Anticommutation bounds for the Kitaev–Γ model on a 10-site fragment of the honeycomb lattice

With Pauli matrices X, Y, Z on 10 sites, H is the sum of
4XᵢXⱼ + YᵢZⱼ + ZᵢYⱼ on i–j = 2–4, 5–7, 9–10
4YᵢYⱼ + XᵢZⱼ + ZᵢXⱼ on i–j = 3–4, 5–6, 8–10
4ZᵢZⱼ + XᵢYⱼ + YᵢXⱼ on i–j = 1–2, 4–5, 6–8, 7–9
Bound its lowest eigenvalue E₀.

Bounds, including those on the stars' eigenvalues, are rounded outwards (lower ones down, upper ones up). Percentages come from the printed bounds.

The 30 terms alone give E₀ ≥ −10×4 − 20×1 = −60. If strings P anticommute in pairs, (Σ cP)² = Σ c². Split H into such groups, and add up their minima:
  4X₂X₄ + 4Z₁Z₂ ≥ −√32
  Y₂Z₄ + 4Y₃Y₄ + X₄Y₅ ≥ −√18
  Z₂Y₄ + X₃Z₄ ≥ −√2
  4X₅X₇ + 4Y₅Y₆ + 4Z₄Z₅ ≥ −√48
  Y₅Z₇ + Z₅X₆ + Y₄X₅ ≥ −√3
  Z₅Y₇ + X₇Y₉ ≥ −√2
  4X₉X₁₀ + 4Z₇Z₉ ≥ −√32
  Y₉Z₁₀ + Y₇X₉ ≥ −√2
  Z₉Y₁₀ + Z₈X₁₀ ≥ −√2
  Z₃X₄ ≥ −1
  X₅Z₆ + Y₆X₈ ≥ −√2
  4Y₈Y₁₀ + 4Z₆Z₈ ≥ −√32
  X₈Z₁₀ + X₆Y₈ ≥ −√2
  X₁Y₂ ≥ −1
  Y₁X₂ ≥ −1
So E₀ ≥ −3×√32 − √18 − 6×√2 − √48 − √3 − 3×1 ≥ −41.359.

Halving some terms between two groups does better:
  2X₂X₄ + 4Y₃Y₄ + 2Z₄Z₅ ≥ −√24
  2X₂X₄ + 4Z₁Z₂ ≥ −√20
  0.5Y₂Z₄ + Z₃X₄ + 0.5Y₄X₅ ≥ −√1.5
  0.5Y₂Z₄ + Y₁X₂ ≥ −√1.25
  0.5Z₂Y₄ + X₃Z₄ + 0.5X₄Y₅ ≥ −√1.5
  0.5Z₂Y₄ + X₁Y₂ ≥ −√1.25
  4X₅X₇ + 4Y₅Y₆ + 2Z₄Z₅ ≥ −6
  Y₅Z₇ + Z₅X₆ + 0.5Y₄X₅ ≥ −1.5
  Z₅Y₇ + X₅Z₆ + 0.5X₄Y₅ ≥ −1.5
  4X₉X₁₀ + 4Z₇Z₉ ≥ −√32
  Y₉Z₁₀ + Y₇X₉ ≥ −√2
  Z₉Y₁₀ + X₇Y₉ ≥ −√2
  4Y₈Y₁₀ + 4Z₆Z₈ ≥ −√32
  X₈Z₁₀ + X₆Y₈ ≥ −√2
  Z₈X₁₀ + Y₆X₈ ≥ −√2
So E₀ ≥ −√24 − √20 − 2×√1.5 − 2×√1.25 − 6 − 2×1.5 − 2×√32 − 4×√2 ≥ −40.028.

Or split H into stars, each with half of each of one site's bonds. Their lowest eigenvalues are at least −2.001 for {1,3}, −3.071 for {2,6…10} and −3.916 for {4,5}, so E₀ ≥ −30.26.

From above, take a stabilizer state with Z₂Y₄ = X₅X₇ = X₉X₁₀ = Y₃Y₄ = X₅Z₆ = Z₈X₁₀ = Z₁Z₂ = Y₄X₅ = Z₆Z₈ = −1. The other 21 terms average 0, as each anticommutes with one of these (X₂X₄ with Y₃Y₄, Y₂Z₄ with Y₃Y₄, Y₅Z₇ with X₅Z₆, Z₅Y₇ with X₅Z₆, Y₉Z₁₀ with Z₈X₁₀, Z₉Y₁₀ with Z₈X₁₀, X₃Z₄ with Z₂Y₄, Z₃X₄ with Z₂Y₄, …). So E₀ ≤ −5×4 − 4×1 = −24.

Diagonalization certifies −27.60113 ≤ E₀ ≤ −27.60112. Relative to that upper bound, the groups are 45% off, the stars 9.6% and the stabilizer state 13%. A moment bound minimizes ⟨H⟩ requiring only ⟨O†O⟩ ≥ 0, for O in the span of 1 and:
  the 30 single Paulis (405 moments after symmetry): E₀ ≥ −58.821, 113% off
  the 30 terms, knowing only which anticommute (Lovász): E₀ ≥ −40.012, 45% off
  the terms, with their true products (363 moments): E₀ ≥ −29.321, 6.2% off
  + all strings on a site or bond (3078 moments, 8 s): E₀ ≥ −28.401, 2.9% off

Uncertified means of each type of term:
term | Lovász | last relaxation | a ground state
XX | −0.599 | −0.576 | −0.556
YZ | −0.599 | 0.060 | 0.055
ZY | −0.599 | −0.403 | −0.419
YY | −0.730 | −0.701 | −0.681
XZ | −0.730 | −0.039 | −0.058
ZX | −0.730 | −0.174 | −0.183
ZZ | −0.670 | −0.668 | −0.646
XY | −0.670 | 0.033 | 0.034
YX | −0.670 | −0.210 | −0.184